Spectral gap of a quantum graph with 13 vertices and 17 wires

The wires are AB, AC, BF, CE, CH, DJ, EF, EG, FK, GH, GI, IJ, IL, JM of length 1; AD, BD, DH of length 3. The Hamiltonian is −d²/dx², with ψ continuous and outgoing slopes that add up to zero at each vertex, so λ₁ = 0. Bound the gap λ₂. Does deleting a wire raise it or lower it?

Bounds are rounded outwards (lower ones down, upper ones up). Percentages and ratios come from the printed bounds.

Cutting FK, IL or JM disconnects the graph, so rearrangement compares it only with an interval of the same length 23 (Nicaise): λ₂ ≥ π²/529 ≥ 0.0186.

From above, take ψ linear on each wire, with A = −4, B = −5, C = −3, D = 3, E = −3, F = −6, G = 1, H = 0, I = 6, J = 7, K = −7, L = 7, M = 8.

wire | ℓ | ∫ψ′² | ∫ψ | ∫ψ²
AB | 1 | 1 | −9/2 | 61/3
AC | 1 | 1 | −7/2 | 37/3
AD | 3 | 49/3 | −3/2 | 13
BD | 3 | 64/3 | −3 | 19
BF | 1 | 1 | −11/2 | 91/3
CE | 1 | 0 | −3 | 9
CH | 1 | 9 | −3/2 | 3
DH | 3 | 3 | 9/2 | 9
DJ | 1 | 16 | 5 | 79/3
EF | 1 | 9 | −9/2 | 21
EG | 1 | 16 | −1 | 7/3
FK | 1 | 1 | −13/2 | 127/3
GH | 1 | 1 | 1/2 | 1/3
GI | 1 | 25 | 7/2 | 43/3
IJ | 1 | 1 | 13/2 | 127/3
IL | 1 | 1 | 13/2 | 127/3
JM | 1 | 1 | 15/2 | 169/3
all | 23 | 371/3 | −1/2 | 1091/3

With its mean removed, λ₂ ≤ (371/3)/(1091/3 − (−1/2)²/23) = 34132/100369 ≤ 0.3401.

On all such functions, ∫ψ′² − 0.33∫ψ² has the diagonal (1.783, 1.783, 2.67, 0.9, 2.67, 2.67, 2.67, 1.783, 2.67, 2.67, 0.89, 0.89, 0.89) and the off-diagonals −1.055 for ℓ = 1 and −0.4983 for ℓ = 3. Of its pivots 1.78, 1.16, 1.71, −0.087, 4.31, 9.29, 2.33, 2.34, 2.16, 2.08, 0.398, 0.285, 0.044, one is negative, so these functions' gap exceeds 0.33. The rest of a general ψ vanishes at the vertices, adds its energy without a cross term, and costs at least π²/9. By Cauchy–Schwarz, 1/λ₂ ≤ 1/0.33 + 9/π², so λ₂ ≥ 0.2536. Dividing the wires into equal elements, the same two arguments give:

length | nodes | lower | upper | width/upper | time
1 | 19 | 0.323 | 0.335 | 3.6% | 2 ms
1/2 | 42 | 0.3253 | 0.3281 | 0.85% | 3 ms
1/4 | 88 | 0.32569 | 0.32638 | 0.21% | 5 ms
1/8 | 180 | 0.32578 | 0.32596 | 0.055% | 20 ms

On a wire of length ℓ, a solution of energy k² is fixed by its end values, which allows an exact count. The number of levels below k² is Σ⌊kℓ/π⌋ plus the number of negative Gaussian pivots of the vertex matrix with diagonal Σ cot kℓ and off-diagonals −1/sin kℓ.

Here every kℓ is below π, so only the pivots count.

k | pivots, A to M | count
0.5708 | 2.97, 1.82, 2.79, −1.69, 4.17, 5.34, 3.81, 2.80, 3.56, 3.58, 0.580, 0.456, 7.7×10⁻⁵ | 1
0.57081 | 2.97, 1.82, 2.79, −1.69, 4.17, 5.34, 3.81, 2.80, 3.56, 3.58, 0.580, 0.456, −4.6×10⁻⁵ | 2

The count alone gives 0.325812 ≤ λ₂ ≤ 0.325825, and its lower bound is 18 times the first one.

Deleting a wire removes both a connection and some length. The same count is repeated for each wire that lies on a loop.

deleted | trial ψ at its vertices | new λ₂ ≥ | new λ₂ ≤ | change of midpoint
BD | −5, 3 | 0.26795 | 0.26796 | −18%
AD | −4, 3 | 0.28261 | 0.28262 | −13%
GI | 1, 6 | 0.15394 | 0.15395 | −53%
DJ | 3, 7 | 0.15070 | 0.15071 | −54%
EG | −3, 1 | 0.22258 | 0.22259 | −32%
CH | −3, 0 | 0.26320 | 0.26321 | −19%
DH | 3, 0 | 0.31590 | 0.31591 | −3.0%
EF | −3, −6 | 0.21806 | 0.21807 | −33%
AB | −4, −5 | 0.30170 | 0.30171 | −7.4%
AC | −4, −3 | 0.26518 | 0.26519 | −19%
BF | −5, −6 | 0.25089 | 0.25090 | −23%
GH | 1, 0 | 0.30662 | 0.30663 | −5.9%
IJ | 6, 7 | 0.20239 | 0.20240 | −38%
CE | −3, −3 | 0.33104 | 0.33105 | +1.6%

Among these, the largest rise is 1.6%, for CE, and the largest fall is 54%, for DJ.